A particle in a polyiamond of 20 triangles

·· ▲A ·· ·· ▼B ▲C ··
▲D ▼E ▲F ▼G ▲H ▼I ▲J
▼K ▲L ▼M ▲N ▼O ▲P ▼Q
·· ▼R ·· ▼S ▲T ·· ··

These equilateral triangles of side 1 are joined along their common edges. Bound the lowest eigenvalue λ₁ of the continuum −∇² with hard walls. How fast do the bounds converge?

Bounds are rounded outwards (lower ones down, upper ones up), and the tabulated levels μ are rounded down. Gaps and errors come from the printed numbers.

The area is 5√3, so Faber–Krahn gives λ₁ ≥ 2.097. Along the three lattice directions, chord lengths ℓ are at most (4, 4, 3) in F, M and N; (4, 3, 3) in I; (4, 4, 2) in E. Each chord costs at least π²/ℓ², |∇ψ|² is 2/3 of the three squared derivatives' sum, and no triangle, listed or not, has a smaller Σ1/ℓ² than the first, so λ₁ ≥ (2π²/3)(1/16 + 1/16 + 1/9) ≥ 1.553.

Crouzeix–Raviart functions are linear on each triangle and match only at edge midpoints. Their lowest level μ obeys μu = 16u − 4s, where s sums u over the other edges of an edge's two triangles. By Collatz–Wielandt, the largest s/u for any positive u on the 22 inner edges bounds μ from below:

edge | u | s | s/u ≤
AE | 24 | 28 + 52 = 80 | 3.334
BC | 8 | 25 | 3.125
CI | 25 | 8 + 48 + 26 = 82 | 3.280
DE | 28 | 24 + 18 + 52 = 94 | 3.358
DK | 18 | 28 + 32 = 60 | 3.334
EF | 52 | 24 + 28 + 51 + 71 = 174 | 3.347
FG | 51 | 52 + 71 + 48 = 171 | 3.353
FM | 71 | 52 + 51 + 61 + 73 = 237 | 3.339
GH | 48 | 51 + 48 + 62 = 161 | 3.355
HI | 48 | 25 + 48 + 62 + 26 = 161 | 3.355
HO | 62 | 48 + 48 + 67 + 44 = 207 | 3.339
IJ | 26 | 25 + 48 + 13 = 86 | 3.308
JQ | 13 | 26 + 17 = 43 | 3.308
KL | 32 | 18 + 61 + 28 = 107 | 3.344
LM | 61 | 71 + 32 + 28 + 73 = 204 | 3.345
LR | 28 | 32 + 61 = 93 | 3.322
MN | 73 | 71 + 61 + 67 + 46 = 245 | 3.357
NO | 67 | 62 + 73 + 46 + 44 = 225 | 3.359
NS | 46 | 73 + 67 + 14 = 154 | 3.348
OP | 44 | 62 + 67 + 17 = 146 | 3.319
PQ | 17 | 13 + 44 = 57 | 3.353
ST | 14 | 46 | 3.286

So μ ≥ 16 − 4×225/67 = 172/67, from NO. Liu's bound 1/λ₁ ≤ 1/μ + (0.1893h)² allows for what such functions miss on triangles of side h. With h = 1 it gives λ₁ ≥ 2.350. From above, take a continuous piecewise linear ψ with these values on the lattice with h = 1/2, where dots lie on the wall:

         ·       ·   ·   ·
       ·   ·       ·   1   ·
     ·   4   ·   ·   ·   4   ·
   ·   8  12  13  13  11   7   ·
 ·   6  13  18  19  17  12   5   ·
   ·   8  12  15  14  10   6   ·
     ·   4   ·   6   ·   ·   ·
       ·   ·   ·   1   ·
         ·       ·   ·   ·

With Σψ² = 2915 and Σψψ′ = 6870 over neighbouring pairs, λ₁ ≤ 32(8745 − 6870)/(8745 + 6870) ≤ 3.843. On finer meshes, the same two methods give:

h | edges | μ | lower | upper | gap/upper | time
1/2 | 104 | 3.0472 | 2.9662 | 3.8327 | 23% | 10 ms
1/4 | 448 | 3.2292 | 3.2060 | 3.5188 | 8.9% | 10 ms
1/8 | 1856 | 3.30382 | 3.2977 | 3.4171 | 3.5% | 30 ms
1/16 | 7552 | 3.334387 | 3.33283 | 3.38031 | 1.4% | 0.3 s (also bounding λ₂ to λ₅)

Given λ₂ ≥ 5.51 from the last mesh, Lehmann–Goerisch with 2009 quartic functions narrows this to 3.35619 ≤ λ₁ ≤ 3.35647.

Against λ₁ ≈ 3.35633, halving h divides the lower bound's error by 2.60, 2.56 and 2.49 in turn, and the upper bound's by 2.93, 2.67 and 2.53. The widest corners are 300°, where ψ grows as r^(3/5), so the factor should tend to 2^(6/5) = 2.30 rather than 4.